Handy–Bessis bounds for the potential 1/r⁶ + 4/r³ − 6/r (three dimensions, ℓ = 1)

A particle in three dimensions has H = p² + V(r), with V = 1/r⁶ + 4/r³ − 6/r and ħ = 2m = 1. Its angular momentum is ℓ = 1. The continuous spectrum starts at 0. Bound the lowest level of this sector, E₀.

Bounds, including derived ones, are rounded outwards (lower ones down, upper ones up). Widths and widening factors come from the printed numbers.

The reduced radial function u obeys −u″ + Uu = Eu, with U = r⁻⁶ + 4r⁻³ + 2r⁻² − 6r⁻¹, and vanishes at the origin faster than any power. The lowest state has no node, so μₜ = ∫rᵗu dr are the moments of a positive measure. For a test function h, (H − E)h = R with
  R = −h″ + (−6r⁻¹ + 2r⁻² + 4r⁻³ + r⁻⁶ − E)h.
At E = E₀, ∫Ru dr = 0. Taking h = rᵗ for any integer t gives
  −Eμₜ − 6μₜ₋₁ − (t + 1)(t − 2)μₜ₋₂ + 4μₜ₋₃ + μₜ₋₆ = 0
With μ₀ = 1, in terms of E, μ₁, μ₋₁, μ₋₂, μ₋₃ and μ₋₄,
  μ₋₆ = E + 6μ₋₁ − 2μ₋₂ − 4μ₋₃
  μ₋₇ = Eμ₋₁ + 6μ₋₂ − 4μ₋₄
  μ₋₅ = 6 + Eμ₁ − 2μ₋₁ − 4μ₋₂
  μ₋₈ = −24 − 4Eμ₁ + 8μ₋₁ + 16μ₋₂ + Eμ₋₂ + 6μ₋₃ + 4μ₋₄

Their Hankel matrix must be positive, also when weighted by r. Where that fails, some h has R > 0, which the integral above forbids at E₀. At E = −1.44,
  h = r⁵ − 50r⁴ + 1000r³ − 8000r² + 26000r − 22400 + 6600r⁻¹
  h″ = 20r³ − 600r² + 6000r − 16000 + 13200r⁻³
  R = 1.44r⁵ − 78r⁴ + 1722r³ − 17016r² + 81240r − 184256 + 163905r⁻¹ + 19550r⁻² − 88600r⁻³ + 18400r⁻⁴ + 26000r⁻⁵ − 22400r⁻⁶ + 6600r⁻⁷
R is positive for r > 0, with minimum 36 at r ≈ 2.22. As h > 0 too, the local energy E + R/h exceeds E, and E₀ > −1.44 (Barta).
At E = −1.1,
  h = r⁶ − 100r⁵ + 6000r⁴ − 115000r³ + 950000r² − 3380000r + 4120000 − 2080000r⁻¹ + 400000r⁻²
  h″ = 30r⁴ − 2000r³ + 72000r² − 690000r + 1900000 − 4160000r⁻³ + 2400000r⁻⁴
  R = 1.1r⁶ − 116r⁵ + 7172r⁴ − 160696r³ + 1674600r² − 8934000r + 24352001 − 29968100r⁻¹ + 7646000r⁻² + 13965000r⁻³ − 8970000r⁻⁴ − 1780000r⁻⁵ + 4120000r⁻⁶ − 2080000r⁻⁷ + 400000r⁻⁸
R is positive for r > 0, with minimum 860 at r ≈ 4.59. Here h changes sign at r ≈ 0.780 and 6.40. Kept only where h < 0, so that hR < 0, the test function is a trial state of energy below E, so E₀ < −1.1.
The table has the best bounds found as more moments are used, each with an exactly checked h. Diagonalization guides the search for E. The interval's width is relative to the first excitation energy in this sector, E₁ − E₀ ≈ 0.592.

moments | matrix size | E₀ | width | seconds
r⁻⁴ to r² | 4 | ≥ −2.73 | — | 0.02
r⁻⁵ to r³ | 5 | ≥ −1.67 | — | 0.01
r⁻⁶ to r⁴ | 6 | ≥ −1.67 | — | 0.02
r⁻⁷ to r⁵ | 7 | [−1.39, −0.67] | 1.2 | 0.04
r⁻⁸ to r⁶ | 8 | [−1.39, −1.14] | 0.42 | 0.04
r⁻⁹ to r⁷ | 9 | [−1.304, −1.19] | 0.19 | 0.05
r⁻¹¹ to r⁹ | 11 | [−1.276, −1.253] | 0.039 | 0.08
r⁻¹³ to r¹¹ | 13 | [−1.2664, −1.2625] | 0.0066 | 0.1
r⁻¹⁵ to r¹³ | 15 | [−1.26446, −1.26390] | 9.5×10⁻⁴ | 0.2
r⁻¹⁷ to r¹⁵ | 17 | [−1.264140, −1.264074] | 1.1×10⁻⁴ | 0.3
r⁻²¹ to r¹⁹ | 21 | [−1.2640916, −1.26409072] | 1.5×10⁻⁶ | 0.6

With moments from r⁻¹¹ to r⁹: leaving out the matrix weighted by r widens the interval to [−1.295, −1.238], by a factor of 2.5.

Let E* be the lowest level for ℓ = 2. With test functions h,
  R = −h″ + (−6r⁻¹ + 6r⁻² + 4r⁻³ + r⁻⁶ − E)h
  −Eμₜ − 6μₜ₋₁ − (t + 2)(t − 3)μₜ₋₂ + 4μₜ₋₃ + μₜ₋₆ = 0
  μ₋₆ = E + 6μ₋₁ − 6μ₋₂ − 4μ₋₃
  μ₋₇ = Eμ₋₁ + 6μ₋₂ − 4μ₋₃ − 4μ₋₄
  μ₋₅ = 6 + Eμ₁ − 6μ₋₁ − 4μ₋₂
At E = −0.96,
  h = r⁵ + 3000r³ − 50000r² + 260000r − 280000 + 100000r⁻¹
  h″ = 20r³ + 18000r − 100000 + 200000r⁻³
  R = 0.96r⁵ − 6r⁴ + 2866r³ − 65996r² + 549600r − 2016800 + 3136001r⁻¹ − 1240000r⁻² − 717000r⁻³ + 350000r⁻⁴ + 260000r⁻⁵ − 280000r⁻⁶ + 100000r⁻⁷
R is positive for r > 0, with minimum 300 at r ≈ 7.57. Also h > 0, so E* > −0.96.
At E = −0.4,
  h = r⁵ − 60r⁴ + 1200r³ − 7700r² − 3000r + 20000 + 6000r⁻¹
  h″ = 20r³ − 720r² + 7200r − 15400 + 12000r⁻³
  R = 0.4r⁵ − 30r⁴ + 826r³ − 9916r² + 44760r − 166399r⁻¹ + 71940r⁻² + 105200r⁻³ + 16300r⁻⁴ − 3000r⁻⁵ + 20000r⁻⁶ + 6000r⁻⁷
R is positive for r > 0, with minimum 150 at r ≈ 12.9. Here h changes sign at r ≈ 1.77 and 14.3, so E* < −0.4.
Moments from r⁻²¹ to r¹⁹ put E* in [−0.8319909, −0.8319860], and E* − E₀ in [0.43209982, 0.43210560].